Cutting planes from counting electrons and coupling spins: 7 electrons in 7 orbitals of the radical CC1=C[C]=CC1 with its C1–C2 bond stretched to 2.50 Å

The radical C₆H₇ (SMILES CC1=C[C]=CC1, with its heavy atoms numbered from the left), with its C1–C2 bond stretched from 1.49 to 2.50 Å. Bond lengths in Å: C2–C3 1.35. We keep 7 electrons in 7 localized ROHF/6-31G* orbitals of the doublet, and freeze the other 36. Filled in the mean field: 1 = σ(C2–C3), 2 = σ(C1–C2), 3 = π(C2–C3). Half filled: 4 = sp(C4). Empty: 5 = π*(C2–C3), 6 = σ*(C1–C2), 7 = σ*(C2–C3).

H = Σ h_pq E_pq + ½ Σ (pq|rs)(E_pq E_rs − δ_qr E_ps), where E_pq = a_p†a_q + b_p†b_q, and a and b annihilate up and down electrons. Our bounds are for this finite model, defined by these rounded integrals, with h_pq = h_qp, (pq|rs) = (qp|rs) = (rs|pq) and all others zero. Repulsion integrals under 12 were replaced by their mean field. All energies are in millihartree.
h11 = −3514, h22 = −2268, h33 = −2627, h44 = −1787, h55 = −2374, h66 = −2028, h77 = −2209, h12 = −63, h14 = −87, h16 = −54, h17 = −93, h24 = −12, h26 = 503, h27 = −93, h35 = −106, h46 = 31, h47 = −115, h67 = 66
(11|11) = 759, (11|22) = 339, (11|33) = 513, (11|44) = 261, (11|55) = 510, (11|66) = 346, (11|77) = 679, (22|22) = 464, (22|33) = 297, (22|44) = 158, (22|55) = 325, (22|66) = 458, (22|77) = 342, (33|33) = 449, (33|44) = 255, (33|55) = 455, (33|66) = 295, (33|77) = 495, (44|44) = 594, (44|55) = 253, (44|66) = 160, (44|77) = 265, (55|55) = 489, (55|66) = 325, (55|77) = 517, (66|66) = 493, (66|77) = 350, (77|77) = 664
(12|12) = 16, (13|13) = 66, (15|15) = 24, (16|16) = 19, (17|17) = 142, (23|23) = 12, (25|25) = 19, (26|26) = 160, (27|27) = 16, (35|35) = 129, (37|37) = 27, (56|56) = 15, (57|57) = 40, (67|67) = 19
(11|14) = 42, (11|16) = 35, (11|26) = −129, (11|27) = 36, (11|47) = 28, (22|12) = 21, (22|14) = 21, (22|16) = −22, (22|17) = 59, (22|24) = −18, (22|26) = −35, (22|35) = 78, (22|46) = −16, (22|47) = 19, (33|14) = 18, (33|16) = 17, (33|26) = −97, (33|27) = 20, (33|47) = 17, (44|12) = −12, (44|14) = −32, (44|16) = 12, (44|17) = −24, (44|24) = 30, (44|26) = −31, (44|35) = −36, (44|46) = 33, (44|47) = −31, (55|14) = 20, (55|16) = 13, (55|26) = −116, (55|27) = 16, (55|47) = 18, (66|12) = 15, (66|14) = 21, (66|16) = −18, (66|17) = 65, (66|24) = −19, (66|35) = 78, (66|46) = −19, (66|47) = 20, (77|14) = 34, (77|16) = 29, (77|26) = −132, (77|27) = 28, (77|47) = 25
(12|16) = −15, (12|17) = 19, (12|26) = −15, (12|35) = 17, (13|25) = 18, (13|57) = 46, (14|17) = 12, (14|35) = 12, (15|37) = 25, (16|67) = 12, (17|26) = −40, (17|35) = 103, (17|47) = 15, (17|67) = 15, (23|25) = 14, (23|56) = −12, (25|56) = −16, (25|57) = 12, (26|35) = −44, (26|46) = −13, (27|67) = −15, (35|47) = 12, (35|67) = 14

How far can a lower bound on the energy E of the lowest doublet be raised by linear inequalities that can be derived by hand, with no new matrix conditions? The variational 2-RDM (two-electron reduced density matrix) lower bound, or bootstrap, is a semidefinite program. Its unknowns are the one- and two-body moments (expectation values), and it minimizes ⟨H⟩ under conditions that the true state meets. The moments that it finds, the minimizer, need not be those of any state. They can be taken real, and averaged over spin rotations and the changes of orbitals' signs that leave H unchanged. For an open shell, averaging over rotations makes the program smaller but the bound weaker. We start with the sum rules ⟨N⟩ = 7, ⟨E_pq N⟩ = 7⟨E_pq⟩ and ⟨S²⟩ = ¾, and with ⟨O†O⟩ ≥ 0 for every O that removes two electrons (the P condition), adds two (Q) or moves one (G). At each step we try several further conditions, and keep the cheapest that gains at least half as much as the best.

For orbital 1, say, n1 = E11, m1 = 2 − n1, q1 = n1 − 1, S1 is its spin, and z1, s1 and d1 project on zero, single and double occupation. A configuration lists the number of electrons in each orbital. The upper bound comes from a truncated configuration-interaction (CI) trial state, here multireference CISD (up to two electrons moved from 2221000 or 2021020), at −11270.715. Its main configurations, with their weights rounded down, are 2221000 89.6%, 2021020 6.5%, 2201200 2.0%, 1211101 0.64%, 2111110 0.29%, 0221002 0.22%. We build several such states with the help of full CI, which is affordable here, and pick one with a small error. Full CI also guides the search, by showing how much is left to gain. Numbers are computed in floating point unless they are called proved. Proved bounds are rounded outwards. Unproved energies and gains can be off by 1 in their last digit, as we round them so that they add up. Working uses the printed numbers, an expectation value given without working uses the unrounded moments, and a 0 may be a small number rounded.

Step 1. P, Q and G give −11280.224, which leaves a gap of 9.509. We show a few of the moments, rounded, in units of 10⁻⁴. We mostly pick ones that differ a lot from the trial state's, or that a test below depends on.
moment | meaning | trial state | minimizer
d5 | π*(C2–C3) doubly occupied | 224 | 310
d7 | σ*(C2–C3) doubly occupied | 27 | 44
m3n5 | holes in π(C2–C3) times electrons in π*(C2–C3) | 990 | 1346
S4·S5 | spin correlation of sp(C4) and π*(C2–C3) | 0 | 158
S4·S6 | spin correlation of sp(C4) and σ*(C1–C2) | −2 | −236
S4·S7 | spin correlation of sp(C4) and σ*(C2–C3) | 0 | −79
E51E73 | electrons from σ(C2–C3) to π*(C2–C3) and from π(C2–C3) to σ*(C2–C3) | 111 | −132
Against the trial state, the minimizer changes the terms of H that move no electrons by +17.23. Among the others, it saves most on moving two electrons from σ(C2–C3) and π(C2–C3) to π*(C2–C3) and σ*(C2–C3) (−4.04), then a pair from π(C2–C3) to π*(C2–C3) (−3.77), then two electrons from σ(C1–C2) and π(C2–C3) to π*(C2–C3) and σ*(C1–C2) (−3.27).

To find the numbered tests, we scan thousands of simple inequalities at the minimizer, and pick a few that it breaks, favouring short ones with a large estimated gain.

(1) W = S3·S5 − 3 S4·S5 vanishes unless π*(C2–C3) has an unpaired electron. If only orbital 3 has one too, W ≥ −¾, and if only 4 has, W ≥ −¾. If both have, W is −½ in the quartet and ½ ± ½√13 in the doublets. So, rounding down, W ≥ −(11/8) s5.
⟨(11/8) s5 + S3·S5 − 3 S4·S5⟩ = (11/8)(113) + (−54) − 3(158) ≈ −373, which is impossible. The trial state gives 82. Mixing in 373/455 ≈ 82% of the trial state would repair it, so alone it can close at most that much of the gap.

(2) An odd number of electrons in π(C2–C3), sp(C4) and π*(C2–C3) leaves a net spin. With Y = m3 − q4 − n5 and T = S3 − S4 + S5, Y + 2Tz is odd, so its square is at least 1, and averaging over rotations gives 3Y² + 4T² ≥ 3.
⟨Y²⟩ = ⟨1 + m3 + n5 + 2 z3 − s4 + 2 d5 − 2 m3q4 − 2 m3n5 + 2 q4n5⟩ = 10000 + 777 + 732 + 2(300) − 9895 + 2(310) − 2(102) − 2(1346) + 2(54) = 46
⟨T²⟩ = ⟨¾ s3 + ¾ s4 + ¾ s5 − 2 S3·S4 + 2 S3·S5 − 2 S4·S5⟩ = ¾(178) + ¾(9895) + ¾(113) − 2(149) + 2(−54) − 2(158) = 6917.5
⟨3Y² + 4T² − 3⟩ = 3(46) + 4(6917.5) − 30000 = −2192, which is impossible. The trial state gives 193.

(3) The spin of σ*(C2–C3) can't pair fully with σ(C2–C3), sp(C4) and π*(C2–C3) at once. They have spin j ≤ 3/2, and its product with a spin ½ is at least −(j + 1)/2. So S7·(S1 + S4 + S5) ≥ −(5/4) s7.
⟨(5/4) s7 + S1·S7 + S4·S7 + S5·S7⟩ = (5/4)(81) + (−42) + (−79) + (−50) ≈ −70, which is impossible. The trial state gives 26.2. So alone it can close at most 70/96.2 ≈ 73% of the gap.

A triangle inequality says that the probabilities of an occupation pattern on three spin orbitals and of its opposite have a nonnegative sum.
A condition's cost is its number of Lagrange multipliers: one for an equation or inequality, and r(r + 1)/2 for each spin block with r rows, which makes 3724 for P, Q and G. Its gain is the rise in the bound when we add it and solve again.
condition | cost | gain
(1) alone | 1 | 0.183
(2) alone | 1 | 0.377
(3) alone | 1 | 0.209
(2) for every choice of orbitals | 105 | 0.516
(1) for every choice of orbitals | 210 | 0.570
all triangle inequalities | 728 | 0.958
We keep (2) for every choice of orbitals, and the gap falls to 8.993.

Step 2.
moment | meaning | trial state | minimizer
z1 | σ(C2–C3) empty | 27 | 54
m2m3 | holes in σ(C1–C2) times holes in π(C2–C3) | 114 | 483
S1·S5 | spin correlation of σ(C2–C3) and π*(C2–C3) | 17 | 32
S4·S7 | spin correlation of sp(C4) and σ*(C2–C3) | 0 | −88
E51E73 | electrons from σ(C2–C3) to π*(C2–C3) and from π(C2–C3) to σ*(C2–C3) | 111 | −156

(4) An odd number of electrons in σ(C2–C3), sp(C4) and σ*(C2–C3) leaves a net spin. With Y = m1 − q4 − n7 and T = S1 + S4 + S7, Y + 2Tz is odd, so 3Y² + 4T² ≥ 3.
⟨Y²⟩ = ⟨1 + m1 + n7 + 2 z1 − s4 + 2 d7 − 2 m1q4 − 2 m1n7 + 2 q4n7⟩ = 10000 + 168 + 168 + 2(54) − 9914 + 2(45) − 2(15) − 2(256) + 2(1) = 80
⟨T²⟩ = ⟨¾ s1 + ¾ s4 + ¾ s7 + 2 S1·S4 + 2 S1·S7 + 2 S4·S7⟩ = ¾(60) + ¾(9914) + ¾(79) + 2(−54) + 2(−41) + 2(−88) ≈ 7174
⟨3Y² + 4T² − 3⟩ = 3(80) + 4(7174) − 30000 = −1064, which is impossible. The trial state gives 195. So alone it can close at most 1064/1259 ≈ 85% of the gap.

(5) The spin of π*(C2–C3) can couple to σ(C2–C3) only while that holds one electron, and S1·S5 is −¾ in a singlet and ¼ in a triplet. So S1·S5 ≤ ¼ s1.
⟨¼ s1 − S1·S5⟩ = ¼(60) − 32 = −17, which is impossible. The trial state gives 2.6.

(6) The spin of σ(C2–C3) can't pair fully with π(C2–C3) and σ*(C2–C3) at once. They have spin j ≤ 1. So S1·(S3 + S7) ≥ −s1.
⟨s1 + S1·S3 + S1·S7⟩ = 60 + (−47) + (−41) = −28, which is impossible. The trial state gives 6.9. So alone it can close at most 28/34.9 ≈ 80% of the gap.

condition | cost | gain
(4) alone | 1 | 0.295
(5) alone | 1 | 0.123
(6) alone | 1 | 0.168
(4) for every choice of orbitals | 35 | 0.416
(5) for every choice of orbitals | 42 | 0.185
(6) for every choice of orbitals | 105 | 0.357
(1) for every choice of orbitals | 210 | 0.198
all triangle inequalities | 728 | 0.442
We keep (4) alone, and the gap falls to 8.698.

Step 3.
moment | meaning | trial state | minimizer
d7 | σ*(C2–C3) doubly occupied | 27 | 43
z1 | σ(C2–C3) empty | 27 | 54
m3n5 | holes in π(C2–C3) times electrons in π*(C2–C3) | 990 | 1310
S4·S5 | spin correlation of sp(C4) and π*(C2–C3) | 0 | 95
E51E73 | electrons from σ(C2–C3) to π*(C2–C3) and from π(C2–C3) to σ*(C2–C3) | 111 | −153

(7) The spin of σ*(C2–C3) can't pair fully with σ(C2–C3) and π*(C2–C3) at once. They have spin j ≤ 1. So S7·(S1 + S5) ≥ −s7.
⟨s7 + S1·S7 + S5·S7⟩ = 80 + (−41) + (−50) = −11, which is impossible. The trial state gives 6.4. So alone it can close at most 11/17.4 ≈ 63% of the gap.

(8) W = S1·S7 − S1·S5 vanishes unless σ(C2–C3) has an unpaired electron. If only orbital 7 has one too, W ≥ −¾, and if only 5 has, W ≥ −¼. If both have, W is 0 in the quartet and ±½√3 in the doublets. So, rounding down, W ≥ −⅞ s1.
⟨⅞ s1 + S1·S7 − S1·S5⟩ = ⅞(59) + (−41) − 33 ≈ −22.4, which is impossible. The trial state gives 10.5. So alone it can close at most 22.4/32.9 ≈ 68% of the gap.

(9) X = m3 − n5, or 2 less the electrons in π(C2–C3) and π*(C2–C3), takes integer values, so X² ≥ X.
⟨X⟩ = ⟨m3 − n5⟩ = 753 − 713 = 40
⟨X²⟩ = ⟨m3 + n5 + 2 z3 + 2 d5 − 2 m3n5⟩ = 753 + 713 + 2(284) + 2(298) − 2(1310) = 10
⟨½X(X − 1)⟩ = ½(10) − ½(40) = −15, which is impossible. The trial state gives 9.5. So alone it can close at most 15/24.5 ≈ 61% of the gap.

condition | cost | gain
(7) alone | 1 | 0.036
(8) alone | 1 | 0.084
(9) alone | 1 | 0.022
(7), (8) and (9) | 3 | 0.180
(9) for every choice of orbitals | 21 | 0.022
(7) for every choice of orbitals | 105 | 0.206
(6) for every choice of orbitals | 105 | 0.206
(8) for every choice of orbitals | 210 | 0.112
all triangle inequalities | 728 | 0.147
We keep (7), (8) and (9), and the gap falls to 8.518.

In one more step we solve with 4 conditions, but the one that we would keep narrows the gap by under 1%. We stop without it.

Erdahl's T1 condition is ⟨O†O + OO†⟩ ≥ 0 for any sum O of products of three annihilators. The three-body terms cancel. T2 is like T1, but for products of a creator followed by two annihilators. T2′ extends T2 by letting each of its two squares add its own single annihilators, on any of the same orbitals, to O.
These three additions cost 109, and close 10% of the gap. Leaving out each addition in turn would lose 0.377, 0.267 and 0.180. For comparison, P, Q and G would leave 3.333 with all of T1 at a cost of 6958, or 1.546 with all of T2′ at a cost of 74781. On top of all of T2′, our inequalities would add next to nothing.

For the member of the multiplet with Sz = S, which S₊ annihilates, instead of the average over rotations, P, Q and G alone would cost 10675 and leave an energy gap of 7.227.

For the conditions that we kept, the Lagrange multipliers write H as a constant plus terms with nonnegative expectation values (a sum-of-squares certificate, too long to print). Rounding them and the trial state, checking in exact arithmetic and rounding the result outwards proves −11279.233 ≤ E ≤ −11270.715.
Evaluating the certificate in the trial state shows where the remaining gap is, rounded so as to add up: 1.317 in P, 0.904 in Q, 5.900 in G, 0.115 in (2) for every choice of orbitals, 0.091 in (4) and 0.191 in (7), (8) and (9). Full CI gives −11271.875, so 1.160 of the gap is the trial state's own error.